A moment hierarchy for Fe₇Mo as a sulfide-bridged trigonal prism with both ends capped

Sites 1, 5, 6, 7 are Fe²⁺ (s = 2); sites 2, 3, 4 are Fe³⁺ (s = 5/2); site 8 is Mo³⁺ (s = 3/2). H = Σ J Sᵢ·Sⱼ over 15 bonds (model values, cm⁻¹):
J = 300 on 2–3, 2–4, 3–4
J = 200 on 1–2, 1–3, 1–4, 5–8, 6–8, 7–8
J = 100 on 2–5, 3–6, 4–7, 5–6, 5–7, 6–7
It has 540,000 states and 6 site symmetries. Enclose its ground-state energy E₀.

Bounds, including those in the coupled state's steps, are rounded outwards (lower ones down, upper ones up). Gaps and percentages come from the printed bounds.

Luttinger–Tisza. As a matrix, J + diag(μ) ⪰ 0 for μ = 149 on {1}, 377 on {2,3,4}, 231 on {5,6,7} and 322 on {8}. Then H + ½Σ μSᵢ² is a sum of squares, and E₀ ≥ −½Σ μ s(s+1) = −½(149×6 + 3×377×8.75 + 3×231×6 + 322×3.75) ≥ −8077.9. With s² instead, unentangled states have ⟨H⟩ ≥ −5580.7.

Or split H into solvable pieces and their symmetry images, and add up the minima. S(A) sums the spins on the sites A:
  100 S(1,2,3,4)² ≥ 100×(1/2)×(3/2) = 75
  50 S(5,6,7,8)² ≥ 50×(1/2)×(3/2) = 37.5
  50 S(2,3,4)² ≥ 50×(1/2)×(3/2) = 37.5
  100 S₅·S(2,8) ≥ −100×2×(4 + 1) = −1000; likewise S₆·S(3,8) and S₇·S(4,8)
Pairs in several pieces get their full J: 200 + 100 = 300 on 2–3; 2×100 = 200 on 5–8 (and pairs equivalent by symmetry). Subtract the squares' s(s+1) terms, 250×6 + 450×8.75 + 50×3.75 = 5625. So E₀ ≥ 75 + 37.5 + 37.5 − 3×1000 − 5625 = −8475. Luttinger–Tisza's optimum would make 100 S(1,2,3,4)² ≈ 39, below its minimum.

From above, couple spins of sizes a and b to c (a ⊗ b → c), step by step. In a coupled state Sᵢ acts as gᵢS(A) (projection theorem), with g = 1 at first. Joining A to B adds the energy K times the product S(A)·S(B), where K = Σ J gᵢgⱼ over the bonds between them:
  Align S(6,7) to 4: g = 1/2, inner bonds 100×4 = 400.
  S(6,7) with S₈, 4 ⊗ 3/2 → 5/2: product (8.75 − 20 − 3.75)/2 = −7.5, K = 2×200×(1/2) = 200, energy −1500; g scales by (20 − 7.5)/8.75 = 10/7 and −3/7.
  S₁ with S(6,7,8), 2 ⊗ 5/2 → 9/2: product (24.75 − 6 − 8.75)/2 = 5, K = 0, energy 0; g scales by (6 + 5)/24.75 = 4/9 and 5/9.
  S₃ with S₄, 5/2 ⊗ 5/2 → 4: product (20 − 8.75 − 8.75)/2 = 1.25, K = 300, energy 375; g scales by 1/2 and 1/2.
  S(3,4) with S₅, 4 ⊗ 2 → 6: product (42 − 20 − 6)/2 = 8, K = 0, energy 0; g scales by (20 + 8)/42 = 2/3 and 1/3.
  S₂ with S(3,4,5), 5/2 ⊗ 6 → 7/2: product (15.75 − 8.75 − 42)/2 = −17.5, K = 2×300×(1/3) + 100×(1/3) = 700/3, energy −12250/3; g scales by (8.75 − 17.5)/15.75 = −5/9 and 14/9.
  S(1,6,7,8) with S(2,3,4,5), 9/2 ⊗ 7/2 → 1: product (2 − 24.75 − 15.75)/2 = −19.25, K = 200×(−5/9)×(4/9) + 2×200×(4/9)×(14/27) + 4×100×(25/63)×(14/27) + 200×(−5/21)×(14/27) = 24400/243, energy < −1932.9.
So E₀ ≤ 400 − 1500 + 375 − 12250/3 − 1932.9 < −6741.2, with S = 1.

Matrix-product states of spin 1 keeping 10, 30 and 70 multiplets (3 s) certify E₀ ≤ −6960.0, −7007.6 and −7019.5. From below, minimize ⟨H⟩ over moments that obey ⟨O†O⟩ ≥ 0 for O in a growing span of operators, and two commutator conditions that any ground state meets. Quadratics are Sᵢ·Sⱼ, Sᵢ×Sⱼ and the symmetric traceless tensors SᵢᵃSⱼᵇ (also with i = j). Gaps are relative to the best trial energy, −7019.5:
  the identity and the 8 spins, which is Luttinger–Tisza with the best μ (9 moments, <0.1 s): E₀ ≥ −8069.5, gap 15%
  + quadratics on the 15 bonds (78 moments, 0.1 s): E₀ ≥ −7261.4, gap 3.4%
  + quadratics on 27 pairs within distance 2 (100 moments, 0.2 s): E₀ ≥ −7216.7, gap 2.8%
  + quadratics on all 28 pairs (100 moments, 0.2 s): E₀ ≥ −7191.5, gap 2.5%
  + ⟨[H, Sᵢ·Sⱼ×Sₖ]⟩ = 0 (100 moments, 0.1 s): E₀ ≥ −7185.0, gap 2.4%
  + ⟨[O†, [H, O]]⟩ ≥ 0 (100 moments, 1 s): E₀ ≥ −7165.2, gap 2.1%
  + Sᵢ(Sⱼ·Sₖ) and Sᵢ·Sⱼ×Sₖ on connected sites (556 moments, 2 s): E₀ ≥ −7077.0, gap 0.82%
So −884.63 ≤ E₀/8 ≤ −877.43. Entanglement gains at least −5580.7 + 7019.5 = 1438.8 cm⁻¹, and the enclosure's width, 57.5, is 4.0% of that.

The quadratics gain 878 in reaching −7191.5. That bound falls to −7285.4 (11% of the gain lost) without Sᵢ·Sⱼ, falls to −7966.6 (88% of the gain lost) without Sᵢ×Sⱼ and falls to −7195.0 (under 1% of the gain lost) without the tensors.

Uncertified mean ⟨Sᵢ·Sⱼ⟩ in the last relaxation (trial state in brackets), for 25 of the 28 pairs:
  distance 1: −1.53 (−1.54) on 3 pairs like 1–2, −3.42 (−3.39) on 3 pairs like 2–3, −5.52 (−5.44) on 3 pairs like 2–5, −1.51 (−1.60) on 3 pairs like 5–6, −1.63 (−1.55) on 3 pairs like 5–8
  distance 2: 1.45 (1.37) on 3 pairs like 1–5, 1.83 (1.82) on 6 pairs like 2–6
  distance 3: −2.73 (−2.82) on 1–8
The pieces' gap of 21% arises as the trial state's unrounded correlations give 100 S(1,2,3,4)² ≈ 266 against 75, 50 S(5,6,7,8)² ≈ 141 against 37.5, 50 S(2,3,4)² ≈ 295 against 37.5 and 100 S₅·S(2,8) ≈ −699 against −1000.

With ⟨H⟩ at most the trial energy, quadratics and commutators certify that in any ground state ⟨Sᵢ·Sⱼ⟩, averaged over the 3 pairs like 1–2, is in [−2.27, −0.67], out of [−7, 5]. Likewise S(S+1) ≤ 9.8, so the total spin is at most 2.